A strict-correlation bound on the ground state of three electrons hopping on 6 sites in a row

A finite lattice model has three spin-polarized electrons, at most one per site. The sites are at A 0, B 1, C 2, D 3, E 4, F 5. The Coulomb pair energy 36/r is rounded to w = 36, 18, 12, 9, 7 at distances r = 1, 2, 3, 4, 5. A uniform field, adding 4 per unit of the first coordinate, gives the rounded site energies v = A 0, B 4, C 8, D 12, E 16, F 20. With n_i counting the particles on site i, the Hamiltonian is Ĥ = T + Σ v_i n_i + W, where W is the total repulsion and T hops with amplitude −t = −3 along the bonds AB, BC, CD, DE, EF. E₀ is its lowest eigenvalue.

Bounds are rounded outwards (lower ones down, upper ones up). Gaps come from the printed numbers.

The pair energies are
   B  C  D  E  F
A 36 18 12  9  7
B    36 18 12  9
C       36 18 12
D          36 18
E             36

Upper bounds. Without hopping, the best configuration (list of occupied sites) is ACF, with repulsion 18 + 7 + 12 = 37 and site energy 28, so E₀ ≤ 65. A trial vector from diagonalizing 20 states gives E₀ ≤ 60.949, with ⟨n⟩ = A 0.98, B 0.06, C 0.80, D 0.16, E 0.20, F 0.80. Gaps are relative to the 4.051 that hopping gains.

Lower bounds. For any potential u, Ĥ = (T + Σ (v_i + u_i) n_i) + (W − Σ u_i n_i). The first part describes free fermions, and is at least the sum of its lowest filled levels, which are rounded down here. The second is classical, and is at least its minimum over the 20 configurations.
1. Take u = 0. The filled levels sum to −1.849 + 3.639 + 7.963 = 9.753. The classical minimum is 37, at ACF (tied with ADF). So E₀ ≥ 46.753 (gap 350%).
2. Take u = −v, which leaves bare hopping. The filled levels sum to −5.406 − 3.741 − 1.336 = −10.483. The classical minimum is 37 + 28 = 65, at ACF. So E₀ ≥ 54.517 (gap 159%).
3. Take the mean field of the trial occupations, Σ_{j≠i} w_ij ⟨n_j⟩, rounded and shifted: u = (0, 51, 13, 37, 33, 1). The filled levels sum to −0.165 + 20.420 + 20.682 = 40.937. The classical minimum is 66 − 121 = −55, at BDE. So E₀ ≥ −14.063 (gap 1852%).
4. Maximize over u, which is Kohn–Sham theory with the strictly correlated functional, and round: u = (17, 25, 13, 13, 8, 0). The filled levels sum to 16.133 + 17.764 + 19.147 = 53.044. The classical minimum is 57 − 50 = 7, at ABE (tied with ACE, ACF, ADF and BDF). So E₀ ≥ 60.044 (gap 22%).

Before u is rounded, mixtures of the free ground states and of the classical minima share one density, A 0.95, B 0.10, C 0.72, D 0.23, E 0.27, F 0.73 (uncertified). The determinant of the filled levels is itself a trial state, with energy at most 62.1. The gap of 0.905 has two sources: the trial vector lies 0.455 above step 4's sum of levels and 0.450 above its classical minimum. Eight of the vector's likeliest configurations are
configuration | repulsion W | Σu | W − Σu above its minimum | probability
ACF | 18 + 7 + 12 = 37 | 30 | 0 | 0.615
ACE | 18 + 9 + 18 = 45 | 38 | 0 | 0.168
ADF | 12 + 7 + 18 = 37 | 30 | 0 | 0.139
ABF | 36 + 7 + 9 = 52 | 42 | 3 | 0.032
ABE | 36 + 9 + 12 = 57 | 50 | 0 | 0.013
ADE | 12 + 9 + 36 = 57 | 38 | 12 | 0.010
BCF | 36 + 9 + 12 = 57 | 38 | 12 | 0.0094
BDF | 18 + 9 + 18 = 45 | 38 | 0 | 0.0057

Changing the hopping, with u optimized anew and each gap relative to that hopping's gain:
t | E₀ ≥, with u = 0 | E₀ ≥, best u | E₀ ≤ | gap
1 | 48.7 | 64.311 | 64.409 | 17%
2 | 48.0 | 62.492 | 62.934 | 21%
3 | 46.7 | 60.044 | 60.949 | 22%
8 | 34.7 | 44.82 | 47.73 | 17%
20 | −4.6 | 4.16 | 9.45 | 9.5%
80 | −213.0 | −204.76 | −197.11 | 2.9%